Blume–Capel model on the lattice of corner-sharing octahedra, with J₁, h and D

The infinite lattice of corner-sharing octahedra consists of the integer points (x, y, z) with exactly one odd coordinate, with metric R² = x² + y² + z². Each site has a spin S = 0 or ±1, and H = Σ J SᵢSⱼ + Σ D Sᵢ² − Σ h Sᵢ, counting each pair once, with couplings labelled by symmetry class.

class | R² | example | pairs per site
1 | 2 | (1,0,0) to (0,1,0) | 4

Bound the ground-state energy per site, E₀, for (J₁, h, D) = (3, 24, 2), (1, 3, 1), (2, 1, 3) and (−3, 1, 2).

With spatial averages M = ⟨S⟩, Q = ⟨S²⟩ and C = ⟨SᵢSⱼ⟩, the energy per site is E = 4J₁C₁ − hM + DQ. An inequality that holds in every state of a small cluster can be averaged over all the cluster's symmetry images. That makes it a linear constraint on these moments in any configuration, periodic or not. Below, a, b, c, … are the values on a cluster's sites, in order, and brackets give the classes of their pairs. Each step adds a constraint that the last optimum violates, and minimizes E again. The steps were picked from a wider search, with the final certificate known.

For (3, 24, 2), E = −24M + 2Q + 12C₁. Term by term, E ≥ −36 at the moments (M, Q, C₁) = (1, 0, −1).
On the site a (1,0,0), the integer N = a has ⟨N⟩ = M and ⟨N²⟩ = Q, so N(N−1) ≥ 0 gives L₁ = −M + Q ≥ 0. It was −1 at the last optimum; now linear programming gives E ≥ −34 at (1, 1, −1).
On (1,0,0), (0,1,0) [in class 1], (a+b−1)(a+b−2) ≥ 0 gives L₂ = 1 − 3M + Q + C₁ ≥ 0. It was −2; now E ≥ −18 at (1/3, 1, −1).
On the sites of L₂, (a+b)(a+b−1) ≥ 0 gives L₃ = −M + Q + C₁ ≥ 0. It was −1/3; now E ≥ −16 at (1/2, 1, −1/2).
On the sites of L₂, −a − b + ab ≥ −1 in all 3² states, so L₄ = 1 − 2M + C₁ ≥ 0. It was −1/2; now E ≥ −11 at (1/2, 1/2, 0).
On the equilateral triangle a (1,0,0), b (0,1,0), c (0,0,1) [all pairs in class 1], (a+b+c−1)(a+b+c−2) ≥ 0 gives L₅ = 2 − 9M + 3Q + 6C₁ ≥ 0. It was −1; now E ≥ −32/3 at (2/3, 2/3, 1/3).
The certificate is E + 32/3 = L₁ + 10L₄ + (1/3)L₅, in which no term is negative. From above, a search of periodic cells suggests S = 0 where x ≡ 1 mod 2; otherwise S = +1 (3-site cell). Per cell SᵢSⱼ sums to 4 over 12 pairs, which matches the optimum, so E₀ = −32/3.
Relative to the ordering energy (a uniformly random configuration’s energy minus this one’s), 4/3 + 32/3 = 12, the gap went 211%, 194%, 61%, 44%, 2.8%, 0, and dropping one constraint reopens it to 17% (L₄) or 2.8% (L₅). Dropping just L₁ costs nothing. For general couplings the multipliers are (h + D − 8J₁)/2 on L₁, h − 4J₁ − D on L₄ and (8J₁ − h + D)/6 on L₅. Varying h alone, the proof holds for 22 ≤ h ≤ 26. Below 22 the structure is beaten by S = −1 where z ≡ 1 mod 2; otherwise S = +1 (3-site cell), with moments (1/3, 1, −1/3). Above 26 it is beaten by S = +1 everywhere, with moments (1, 1, 1).

For (1, 3, 1), E = −3M + Q + 4C₁. With L₁ to L₅, E ≥ −8/3 at (−1/9, 1, −1).
On the sites of L₅, (a+b+c)(a+b+c−1) ≥ 0 gives L₆ = −M + Q + 2C₁ ≥ 0. It was −8/9; now E ≥ −4/3 at (1/3, 1, −1/3).
The certificate is E + 4/3 = (2/3)L₄ + (5/3)L₆ + (2/3)(1 − Q). Take S = −1 where z ≡ 1 mod 2; otherwise S = +1 (3-site cell). Per cell SᵢSⱼ sums to −4 over 12 pairs, which matches the optimum, so E₀ = −4/3.
Relative to the ordering energy, 2/3 + 4/3 = 2, the gap went 67%, 0, and dropping one constraint reopens it to 67% (L₆). Dropping just L₄ costs nothing. For general couplings the multipliers are (2h − 4J₁)/3 on L₄, (8J₁ − h)/3 on L₆ and (8J₁ − h − 3D)/3 on (1 − Q). Varying h alone, the proof holds for 2 ≤ h ≤ 5.

For (2, 1, 3), E = −M + 3Q + 8C₁. With L₁ to L₆, E ≥ −4 at (−1, 1, −1).
On the sites of L₂, (a+b)(a+b+1) ≥ 0 gives L₇ = M + Q + C₁ ≥ 0. It was −1; now E ≥ −2 at (−1/3, 1, −2/3).
On the sites of L₅, (a+b+c)(a+b+c+1) ≥ 0 gives L₈ = M + Q + 2C₁ ≥ 0. It was −2/3; now E ≥ −1 at (0, 1, −1/2).
On the sites of L₅, ab + ac + bc ≥ −1 in all 3³ states, so L₉ = 1 + 3C₁ ≥ 0. It was −1/2; now E ≥ −2/3 at (0, 2/3, −1/3).
The certificate is E + 2/3 = 2L₆ + L₈ + (2/3)L₉. Take S = −1 at (0,1,0); S = +1 at (1,0,0); otherwise S = 0, with periods (2,0,0), (0,2,0), (0,0,2) (3-site cell). Per cell SᵢSⱼ sums to −4 over 12 pairs, which matches the optimum, so E₀ = −2/3.
Relative to the ordering energy, 2 + 2/3 = 8/3, the gap went 125%, 50%, 13%, 0, and dropping one constraint reopens it to 25% (L₆), 13% (L₈) or 13% (L₉). As Q = 2/3 + (1/2)L₆ + (1/2)L₈ − (2/3)L₉, any configuration within ε of E₀ has 2/3 − ε ≤ Q ≤ 2/3 + (1/2)ε.

For (−3, 1, 2), E = −M + 2Q − 12C₁. With L₁ to L₉, E ≥ −12 at (0, 0, 1).
On the sites of L₂, (a−b)(a−b−1) ≥ 0 gives L₁₀ = Q − C₁ ≥ 0. It was −1; now E ≥ −11 at (1, 1, 1).
The certificate is E + 11 = L₁ + L₁₀ + 11(1 − C₁). Take S = +1 everywhere. Per cell SᵢSⱼ sums to 12 over 12 pairs, which matches the optimum, so E₀ = −11.
Relative to the ordering energy, 4/3 + 11 = 37/3, the gap went 8.1%, 0, and dropping one constraint reopens it to 8.1% (L₁₀). Dropping just L₁ costs nothing. As Q = 1 + L₁₀ − (1 − C₁), and Q ≤ 1 always, any configuration within ε of E₀ has 1 − (1/11)ε ≤ Q ≤ 1.

The searches whose results were kept took 0.2 s.